Ising model on the checkerboard lattice, with J₁, J₂, J₃, J₄, J₅ and h

The infinite checkerboard lattice consists of the integer points (x, y) with x + y odd, with metric R² = x² + y². Only symmetries that also keep the grid of points with x and y both even count. Each site has a spin σ = ±1, and H = Σ J σᵢσⱼ − Σ h σᵢ, counting each pair once, with couplings labelled by symmetry class.

class | R² | example | pairs per site
1 | 2 | (1,0) to (0,1) | 2
2 | 4 | (−1,0) to (1,0) | 1
3 | 8 | (−1,0) to (1,2) | 2
4 | 10 | (3,0) to (0,1) | 4
5 | 16 | (−3,0) to (1,0) | 1

Bound the ground-state energy per site, E₀, for (J₁, J₂, J₃, J₄, J₅, h) = (−6, 2, 1, 1, 1, 1), (10, −2, 3, 2, 10, 54), (−3, −2, 2, 1, 3, 9), (8, 6, 3, 1, 3, 34) and (−6, 3, 2, 2, 2, 15).

With spatial averages M = ⟨σ⟩ and C = ⟨σᵢσⱼ⟩, the energy per site is E = 2J₁C₁ + J₂C₂ + 2J₃C₃ + 4J₄C₄ + J₅C₅ − hM. An inequality that holds in every state of a small cluster can be averaged over all the cluster's symmetry images. That makes it a linear constraint on these moments in any configuration, periodic or not. Below, a, b, c, … are the values on a cluster's sites, in order, and brackets give the classes of their pairs. Each step adds a constraint that the last optimum violates, and minimizes E again. The steps were picked from a wider search, with the final certificate known.

For (−6, 2, 1, 1, 1, 1), E = −M − 12C₁ + 2C₂ + 2C₃ + 4C₄ + C₅. Term by term, E ≥ −22 at the moments (M, C₁, C₂, C₃, C₄, C₅) = (1, 1, −1, −1, −1, −1).
On the pair a (−3,0), b (1,0) [in class 5], L₁ = ⟨(1−a)(1−b)⟩ = 1 − 2M + C₅ ≥ 0. It was −2 at the last optimum; now linear programming gives E ≥ −21 at (0, 1, −1, −1, −1, −1).
On the straight row a (0,−1), b (1,0), c (2,1) [ab, bc in class 1; ac in 3], ⟨(a−b+c)²⟩ = 3 − 4C₁ + 2C₃ ≥ 1, as the sum is odd, so L₂ = 1 − 2C₁ + C₃ ≥ 0. It was −2; now E ≥ −17 at (0, 1, −1, 1, −1, −1).
On (−2,−1), (1,0), (0,1) [bc in 1; ac in 3; ab in 4], (a+b−c)² ≥ 1 gives L₃ = 1 − C₁ − C₃ + C₄ ≥ 0. It was −2; now E ≥ −35/3 at (0, 1/3, −1, −1/3, −1, −1).
On (−1,0), (1,0), (0,1) [ac, bc in 1; ab in 2], (a+b−c)² ≥ 1 gives L₄ = 1 − 2C₁ + C₂ ≥ 0. It was −2/3; now E ≥ −31/3 at (0, 1/3, −1/3, −1/3, −1, −1).
On (0,−1), (3,0), (0,1) [ac in 2; ab, bc in 4], (a+b+c)² ≥ 1 gives L₅ = 1 + C₂ + 2C₄ ≥ 0. It was −4/3; now E ≥ −9 at (0, 1/2, 0, 0, −1/2, −1).
The certificate is E + 9 = (1/2)L₁ + 4L₂ + 2L₃ + L₄ + L₅ + (1/2)(1 + C₅), in which no term is negative. From above, a search of periodic cells suggests σ = −1 only where x − y ≡ 1, 3 mod 8 (8-site cell). Per cell 4 of 16, 4 of 8, 8 of 16, 24 of 32 and 8 of 8 pairs are antiparallel, which matches the optimum, so E₀ = −9.
Relative to the ordering energy (a uniformly random configuration’s energy minus this one’s), 9, the gap went 144%, 133%, 89%, 30%, 15%, 0, and dropping one constraint reopens it to 11% (L₁), 89% (L₂), 44% (L₃), 15% (L₄) or 15% (L₅). For general couplings the multipliers are h/2 on L₁, (2J₃ + 2J₄ − J₁ − J₂)/2 on L₂, (2J₄ − J₁ − J₂ − 2J₃)/2 on L₃, (3J₂ − J₁ − 2J₃ − 6J₄)/4 on L₄, (J₁ + J₂ + 2J₃ + 6J₄)/4 on L₅ and (2J₅ − h)/2 on (1 + C₅). Varying h alone, the proof holds for 0 ≤ h ≤ 2.

For (10, −2, 3, 2, 10, 54), E = −54M + 20C₁ − 2C₂ + 6C₃ + 8C₄ + 10C₅. With L₁ to L₅, E ≥ −80 at (1, −1, 1, −1, −1, 1).
On (1,0), (0,1) [in class 1], L₆ = ⟨(1−a)(1−b)⟩ = 1 − 2M + C₁ ≥ 0. It was −2; now E ≥ −46 at (0, −1, 1, −1, −1, −1).
On (−1,0), (1,0), (3,0) [ab, bc in 2; ac in 5], (a−b+c)² ≥ 1 gives L₇ = 1 − 2C₂ + C₅ ≥ 0. It was −2; now E ≥ −40 at (1/2, 0, 1/2, −1, −3/4, 0).
On the parallelogram a (0,−1), b (−1,0), c (3,0), d (2,1) [ab, cd in 1; ad in 3; ac, bd in 4; bc in 5], ⟨(a+b+c+d−1)²⟩ = 5 − 8M + 4C₁ + 2C₃ + 4C₄ + 2C₅ ≥ 1, so L₈ = 2 − 4M + 2C₁ + C₃ + 2C₄ + C₅ ≥ 0. It was −5/2; now E ≥ −30 at (1/2, 0, 1/2, −1, 1/2, 0).
On (−1,0), (1,2) [in class 3], L₉ = ⟨(1−a)(1−b)⟩ = 1 − 2M + C₃ ≥ 0. It was −1; now E ≥ −28 at (2/3, 1/3, 2/3, 1/3, −1/3, 1/3).
On (3,0), (0,1) [in class 4], L₁₀ = ⟨(1−a)(1−b)⟩ = 1 − 2M + C₄ ≥ 0. It was −2/3, but (1/2, 0, 1/2, 0, 0, 0) still reaches −28.
On a (0,−1), b (−1,0), c (3,0), d (2,1), e (1,2) [ab, cd, de in 1; ad, be, ce in 3; ac, ae, bd in 4; bc in 5], ⟨(a+b+c+d+e−2)²⟩ = 9 − 20M + 6C₁ + 6C₃ + 6C₄ + 2C₅ ≥ 1, so L₁₁ = 4 − 10M + 3C₁ + 3C₃ + 3C₄ + C₅ ≥ 0. It was −1, but (0, −1, 0, −1, 1, −1) still reaches −28.
On the square a (0,−1), b (−1,0), c (1,0), d (0,1) [ab, ac, bd, cd in 1; ad, bc in 2], ⟨(a+b+c+d−1)²⟩ = 5 − 8M + 8C₁ + 4C₂ ≥ 1, so L₁₂ = 1 − 2M + 2C₁ + C₂ ≥ 0. It was −1; now E ≥ −244/9 at (1/3, −1/3, 1/3, 1/9, 1/9, −1/3).
The certificate is E + 244/9 = (47/9)L₁ + (92/9)L₆ + (13/9)L₇ + 2L₈ + (4/3)L₁₁ + (8/9)L₁₂. Take σ = −1 only at (1,−4), (−2,−1), (0,−1), (2,−1), (5,0), (−2,1), (0,1), (2,1), (5,2), (−1,4), (1,4), (1,6), with periods (6,6), (6,−6) (36-site 3√2×3√2 cell). Per cell 48 of 72, 12 of 36, 32 of 72, 64 of 144 and 24 of 36 pairs are antiparallel, which matches the optimum, so E₀ = −244/9.
Relative to the ordering energy, 244/9, the gap went 195%, 70%, 48%, 11%, 3.3%, 3.3%, 3.3%, 0, and dropping one constraint reopens it to 24% (L₁), 19% (L₆), 11% (L₇), 3.3% (L₈), 3.3% (L₁₁) or 3.3% (L₁₂). The simpler choice of σ = −1 only where 5x + y ≡ 1, 3 mod 12 (12-site cell) has moments (1/3, −1/3, 1/3, 1/3, 0, −1/3), so the certificate's nonzero term is L₁₁ = 1/3, and it lies (4/3)·(1/3) = 4/9 above the lower bound.

For (−3, −2, 2, 1, 3, 9), E = −9M − 6C₁ − 2C₂ + 4C₃ + 4C₄ + 3C₅. With L₁ to L₁₂, E ≥ −48/5 at (1/5, 2/5, 1/5, −1/5, −3/5, −3/5).
On (1,0), (3,0), (0,1) [ac in 1; ab in 2; bc in 4], (b+c−a)² ≥ 1 gives L₁₃ = 1 − C₁ − C₂ + C₄ ≥ 0. It was −1/5; now E ≥ −120/13 at (3/13, 5/13, 1/13, −3/13, −7/13, −7/13).
On (0,−1), (3,0), (1,2) [bc in 3; ab, ac in 4], (a+b+c)² ≥ 1 gives L₁₄ = 1 + C₃ + 2C₄ ≥ 0. It was −4/13; now E ≥ −91/10 at (3/10, 2/5, 1/5, −1/5, −2/5, −2/5).
On a (0,−1), b (−1,0), c (3,0), d (1,2) [ab in 1; bd, cd in 3; ac, ad in 4; bc in 5], ⟨(a+b+c+d−1)²⟩ = 5 − 8M + 2C₁ + 4C₃ + 4C₄ + 2C₅ ≥ 1, so L₁₅ = 2 − 4M + C₁ + 2C₃ + 2C₄ + C₅ ≥ 0. It was −2/5; now E ≥ −62/7 at (3/7, 3/7, 3/7, −1/7, −1/7, −1/7).
On a (1,−2), b (−1,0), c (1,0), d (3,0), e (0,1), f (2,1) [be, ce, cf, df in 1; bc, cd in 2; ac, ef in a further class 2′, with R² = 4; ab, ad in 3; ae, af, bf, de in 4; bd in 5], ⟨(a+b−c+d+e+f−1)²⟩ = 7 − 8M − 4C₂ + 4C₃ + 8C₄ + 2C₅ ≥ 1, so L₁₆ = 3 − 4M − 2C₂ + 2C₃ + 4C₄ + C₅ ≥ 0. It was −4/7; now E ≥ −17/2 at (1/2, 1/2, 1/2, 0, 0, 0).
The certificate is E + 17/2 = (9/4)L₁ + (11/4)L₂ + (1/8)L₇ + L₁₀ + (1/2)L₁₃ + (5/8)L₁₆. Take σ = −1 only at (0,−1), (−1,0), (1,0), (0,1), with periods (4,4), (4,−4) (16-site 2√2×2√2 cell). Per cell 8 of 32, 4 of 16, 16 of 32, 32 of 64 and 8 of 16 pairs are antiparallel, which matches the optimum, so E₀ = −17/2.
Relative to the ordering energy, 17/2, the gap went 13%, 8.6%, 7.1%, 4.2%, 0, and dropping one constraint reopens it to 18% (L₁), 18% (L₂), 3.5% (L₁₀), 1.2% (L₁₃) or 4.2% (L₁₆). Dropping just L₇ costs nothing. As C₄ = (1/2)L₁ − (1/2)L₂ − (3/4)L₇ − L₁₀ + L₁₃ + (1/4)L₁₆, any configuration within ε of E₀ has −6ε ≤ C₄ ≤ 2ε.

For (8, 6, 3, 1, 3, 34), E = −34M + 16C₁ + 6C₂ + 6C₃ + 4C₄ + 3C₅. With L₁ to L₁₆, E ≥ −79/5 at (3/5, 1/5, −1/5, 1/5, 1/5, 1/5).
On a (0,−1), b (−1,0), c (1,0), d (3,0), e (2,1) [ab, ac, ce, de in 1; bc, cd in 2; ae in 3; ad, be in 4; bd in 5], ⟨(a+b+c+d+e−2)²⟩ = 9 − 20M + 8C₁ + 4C₂ + 2C₃ + 4C₄ + 2C₅ ≥ 1, so L₁₇ = 4 − 10M + 4C₁ + 2C₂ + C₃ + 2C₄ + C₅ ≥ 0. It was −4/5; now E ≥ −109/7 at (3/7, −1/7, 1/7, −1/7, 3/7, −1/7).
On a (−1,−2), b (0,−1), c (−3,0), d (1,0), e (2,1), f (0,3), add these lines, whose means follow the arrows:
  −(c + f) − 2(a + b + d + e) → −10M
  ab + bd + de → 3C₁
  ac + ad + be + ef → 4C₃
  bf + cd → 2C₅
  ae − cf → 0, in a further class 6, with R² = 18
Over 2⁶ states the least sum is −5, so L₁₈ = 5 − 10M + 3C₁ + 4C₃ + 2C₅ ≥ 0. It was −4/7; now E ≥ −137/9 at (4/9, −1/9, 1/9, −1/9, 1/3, 1/9).
The certificate is E + 137/9 = (5/6)L₆ + (8/9)L₉ + (4/9)L₁₁ + (10/3)L₁₂ + (4/3)L₁₇ + (11/18)L₁₈. Take σ = −1 only at (0,1), (2,1), (4,1), (−1,4), (1,4), with periods (6,0), (0,6) (18-site 3×3 cell). Per cell 20 of 36, 8 of 18, 20 of 36, 24 of 72 and 8 of 18 pairs are antiparallel, which matches the optimum, so E₀ = −137/9.
Relative to the ordering energy, 137/9, the gap went 3.8%, 2.3%, 0, and dropping one constraint reopens it to 2.9% (L₆), 3.6% (L₉), 2.9% (L₁₁), 38% (L₁₂), 3.8% (L₁₇) or 2.3% (L₁₈). For general couplings the multipliers are (4J₁ − 14J₂ − 20J₃ − 24J₄ − 8J₅ + 5h)/12 on L₆, (10J₂ + 16J₃ + 5h − 20J₁ − 24J₄ − 26J₅)/18 on L₉, (4J₁ − 2J₂ + 4J₃ + 12J₄ − 2J₅ − h)/9 on L₁₁, (4J₁ + J₂ + 4J₃ − 2J₅ − h)/3 on L₁₂, (2J₂ + 2J₅ + h − 4J₁ − 4J₃)/6 on L₁₇ and (4J₁ − 2J₂ + 4J₃ − 24J₄ + 16J₅ − h)/36 on L₁₈. Varying h alone, the proof holds for 32 ≤ h ≤ 38. Above 38 the structure is beaten by σ = −1 only at (3,0), (−2,1), (0,1), (3,2), with periods (4,4), (4,−4) (16-site 2√2×2√2 cell), with moments (1/2, 0, 0, 0, 1/2, 0).

For (−6, 3, 2, 2, 2, 15), E = −15M − 12C₁ + 3C₂ + 4C₃ + 8C₄ + 2C₅. With L₁ to L₁₈, E ≥ −72/5 at (1/3, 7/15, −1/15, −1/15, −1/3, −1/3).
On a (0,−1), b (1,0), c (3,0), d (0,1) [ab, bd in 1; ad, bc in 2; ac, cd in 4], ⟨(a−b+c+d−1)²⟩ = 5 − 4M − 4C₁ + 4C₄ ≥ 1, so L₁₉ = 1 − M − C₁ + C₄ ≥ 0. It was −2/15; now E ≥ −14 at (3/7, 3/7, −1/7, −1/7, −1/7, −1/7).
On a (1,−2), b (0,−1), c (−1,0), d (1,0), e (3,0), f (−2,1), g (0,1), k (0,3), add:
  −2(a + b + c + d + f + g) − 4(e + k) → −20M
  −2(ab + cf) − 4bc → −8C₁
  bg + cd + de + gk → 4C₂
  3(ac + bf) + 2(ae + fk) → 10C₃
  ag + df + dk + eg − (be + ck) → 2C₄
  3(bk + ce) → 6C₅
  2ek − 2af → 0, in class 6
Over 2⁸ states the least sum is −14, so L₂₀ = 7 − 10M − 4C₁ + 2C₂ + 5C₃ + C₄ + 3C₅ ≥ 0. It was −4/7; now E ≥ −178/13 at (5/13, 5/13, −3/13, −3/13, −3/13, 1/13).
On a (0,−1), b (−1,0), c (1,0), d (3,0), e (0,1) [ab, ac, be, ce in 1; ae, bc, cd in 2; ad, de in 4; bd in 5], ⟨(a−b−c+d+e)²⟩ = 5 − 8C₁ + 2C₂ + 4C₄ − 2C₅ ≥ 1, so L₂₁ = 2 − 4C₁ + C₂ + 2C₄ − C₅ ≥ 0. It was −4/13; now E ≥ −258/19 at (7/19, 7/19, −5/19, −1/19, −5/19, −5/19).
On a (0,−1), b (4,−1), c (1,0), d (3,0), e (0,1), f (2,1), g (4,1), k (1,2), l (3,2), m (0,3), o (4,3), add:
  2f − (a + b + m + o) − 4(c + d + k + l) − 5(e + g) → −28M
  ce + dg + ek + gl − (ac + bd + cf + df + fk + fl + km + lo) → −4C₁
  ae + bg + cd + em + go + kl → 6C₂
  2(cl + dk) → 4C₃
  2(cg + de + el + gk) + ad + bc + ko + lm → 12C₄
  am + bo → 2C₅
  ck + dl − (ef + fg) → 0, in class 2′
  2eg − (ab + mo) → 0, in a further class 5′, with R² = 16
Over 2¹¹ states the least sum is −16, so L₂₂ = 8 − 14M − 2C₁ + 3C₂ + 2C₃ + 6C₄ + C₅ ≥ 0. It was −12/19; now E ≥ −27/2 at (1/2, 1/2, 0, 0, 0, 0).
The certificate is E + 27/2 = (3/4)L₄ + (23/4)L₁₉ + (3/4)L₂₀ + (3/8)L₂₁ + (1/8)L₂₂. Take σ = −1 only at (1,0), (0,1), (2,1), (1,2), with periods (4,4), (4,−4) (16-site 2√2×2√2 cell). Per cell 8 of 32, 8 of 16, 16 of 32, 32 of 64 and 8 of 16 pairs are antiparallel, which matches the optimum, so E₀ = −27/2.
Relative to the ordering energy, 27/2, the gap went 6.7%, 3.7%, 1.4%, 0.58%, 0, and dropping one constraint reopens it to 2.2% (L₁₉), 1.6% (L₂₀), 0.41% (L₂₁) or 0.58% (L₂₂). Dropping just L₄ costs nothing. The simpler choice of σ = −1 only where x − y ≡ 1, 3 mod 8 (8-site cell) has moments (0, 1/2, 0, 0, −1/2, −1), so the certificate's nonzero terms are L₂₀ = 3/2 and L₂₂ = 3, and it lies (3/4)·(3/2) + (1/8)·3 = 3/2 above the lower bound.

The searches whose results were kept took 2 s.